Ground state of a quantum tree with six Dirichlet ends

The wires are AB, BC, BD, CE, DF, DG, FH, GI, IJ, JK, JL, LM, LN, CO, FO, GO, HO, HO, IO of length 1. On each, the Hamiltonian is −d²/dx². At an end marked O, ψ = 0. At the vertices A to N, ψ is continuous and its outgoing slopes add up to zero. Bound the lowest level λ₁.

Bounds are rounded outwards (lower ones down, upper ones up), and the tabulated energies are rounded up. Gaps come from the printed bounds.

The total length is 19, and cutting AB, CE, IJ, JK, JL, LM or LN would isolate a part from O, so rearrangement onto an interval with one free end gives λ₁ ≥ π²/1444 ≥ 0.00683.

The torsion function w solves −w″ = 1. Its vertex values, named after the vertices, obey Σ(own − neighbour's)/ℓ = Σℓ/2, summed over a vertex's wires, of lengths ℓ:

2A − 2B = 1
−2A + 6B − 2C − 2D = 3
−2B + 6C − 2E = 3
−2B + 6D − 2F − 2G = 3
−2C + 2E = 1
−2D + 6F − 2H = 3
−2D + 6G − 2I = 3
−2F + 6H = 3
−2G + 6I − 2J = 3
−2I + 6J − 2K − 2L = 3
−2J + 2K = 1
−2J + 6L − 2M − 2N = 3
−2L + 2M = 1
−2L + 2N = 1

So (A, B, C, D, E, F, G, H, I, J, K, L, M, N) = (173, 156, 112, 132, 129, 75, 114, 42, 159, 312, 329, 397, 414, 414)/34.

wire | ℓ | w, with x from the first end | maximum | ∫w | ∫w²
AB | 1 | 173/34 − x²/2 | 173/34 at A | 4.92 | 24.24
BC | 1 | 78/17 − 27x/34 − x²/2 | 78/17 at B | 4.02 | 16.34
BD | 1 | 78/17 − 7x/34 − x²/2 | 78/17 at B | 4.32 | 18.69
CE | 1 | 56/17 + x − x²/2 | 129/34 at E | 3.63 | 13.18
DF | 1 | 66/17 − 20x/17 − x²/2 | 66/17 at D | 3.13 | 10.02
DG | 1 | 66/17 − x/34 − x²/2 | 66/17 at D | 3.70 | 13.72
FH | 1 | 75/34 − 8x/17 − x²/2 | 75/34 at F | 1.80 | 3.33
GI | 1 | 57/17 + 31x/17 − x²/2 | 159/34 at I | 4.10 | 16.94
IJ | 1 | 159/34 + 5x − x²/2 | 156/17 at J | 7.01 | 50.83
JK | 1 | 156/17 + x − x²/2 | 329/34 at K | 9.51 | 90.46
JL | 1 | 156/17 + 3x − x²/2 | 397/34 at L | 10.51 | 110.98
LM | 1 | 397/34 + x − x²/2 | 207/17 at M | 12.01 | 144.26
LN | 1 | 397/34 + x − x²/2 | 207/17 at N | 12.01 | 144.26
CO | 1 | 56/17 − 95x/34 − x²/2 | 56/17 at C | 1.73 | 3.90
FO | 1 | 75/34 − 29x/17 − x²/2 | 75/34 at F | 1.19 | 1.81
GO | 1 | 57/17 − 97x/34 − x²/2 | 57/17 at G | 1.76 | 4.04
HO | 1 | 21/17 − 25x/34 − x²/2 | 21/17 at H | 0.70 | 0.62
HO | 1 | 21/17 − 25x/34 − x²/2 | 21/17 at H | 0.70 | 0.62
IO | 1 | 159/34 − 71x/17 − x²/2 | 159/34 at I | 2.42 | 7.69

For a positive function, the least value of −w″/w is a lower bound (Barta), so λ₁ ≥ 1/max w ≥ 0.08212. As a trial state, w gives λ₁ ≤ ∫w/∫w² ≈ 89.17/675.9, at most 0.1320.

A bound on λ₂ comes from the trace of the Green function. Between vertices it is the inverse R of the conductance matrix, and 187R has the lower triangle

A: 365
B: 178 178
C: 89 89 138
D: 80 80 40 120
E: 89 89 138 40 325
F: 30 30 15 45 15 87
G: 32 32 16 48 16 18 94
H: 10 10 5 15 5 29 6 72
I: 16 16 8 24 8 9 47 3 117
J: 16 16 8 24 8 9 47 3 117 304
K: 16 16 8 24 8 9 47 3 117 304 491
L: 16 16 8 24 8 9 47 3 117 304 304 491
M: 16 16 8 24 8 9 47 3 117 304 304 491 678
N: 16 16 8 24 8 9 47 3 117 304 304 491 491 678

Setting ψ = 0 at all vertices lowers no level, and reduces Σ1/λₙ by T = Σℓ(Rᵤᵤ + Rᵤᵥ + Rᵥᵥ)/3 = (721 + 405 + 378 + 601 + 252 + 262 + 188 + 258 + 538 + 1099 + 1099 + 1660 + 1660 + 138 + 87 + 94 + 72 + 72 + 117)/561 = 9701/561. It leaves the lowest levels π² and π². So 1/λ₁ ≤ T + 1/π², or λ₁ ≥ 0.05749, and 1/λ₂ ≤ T + 2/π² − 1/0.1320, or λ₂ ≥ 0.1. That fails to clear 0.1320.

Grounding one more vertex (ψ = 0 there) gives a lowest level of at most λ₂. The new torsion function peaks at 11.95 for A, 11.76 for B, 11.99 for C, 57/5 for D, 12.08 for E, 11.95 for F, 21/2 for G, 97/8 for H, 15/2 for I, 175/38 for J, 6.185 for K, 4.708 for L, 4.801 for M and 4.801 for N. With J grounded it has A = 175/38, B = 78/19, C = 58/19, D = 60/19, E = 135/38, F = 147/76, G = 147/76, H = 87/76, I = 87/76, K = 1/2, L = 5/2, M = 3, N = 3 and peaks at A, so Barta gives λ₂ ≥ 0.217.

The energy of w is 89.17/675.9 ≈ 0.1319, and its variance is 19/675.9 − 0.1319² ≈ 0.01071. Temple's bound is 0.1319 − 0.01071/(0.217 − 0.1319), so λ₁ ≥ 0.0060, no better than Barta's 0.08212. Each further step solves −v″ = w and replaces w by v. The table gives its energy and variance, and Temple's bound both with λ₂ ≥ 0.217 and with λ₂ ≥ 0.315, which an exact count of levels proves.

step | upper | variance | lower, with 0.217 | with 0.315 | smaller gap/upper | time so far
1 | 0.1320 | 0.01071 | 0.0060 | 0.0734 | 44% | <1 ms
2 | 0.10906 | 0.000601 | 0.1034 | 0.1061 | 2.7% | 3 ms
3 | 0.10661 | 6.6×10⁻⁵ | 0.10601 | 0.10629 | 0.30% | 6 ms
4 | 0.1063287 | 7.4×10⁻⁶ | 0.106261 | 0.106293 | 0.034% | 9 ms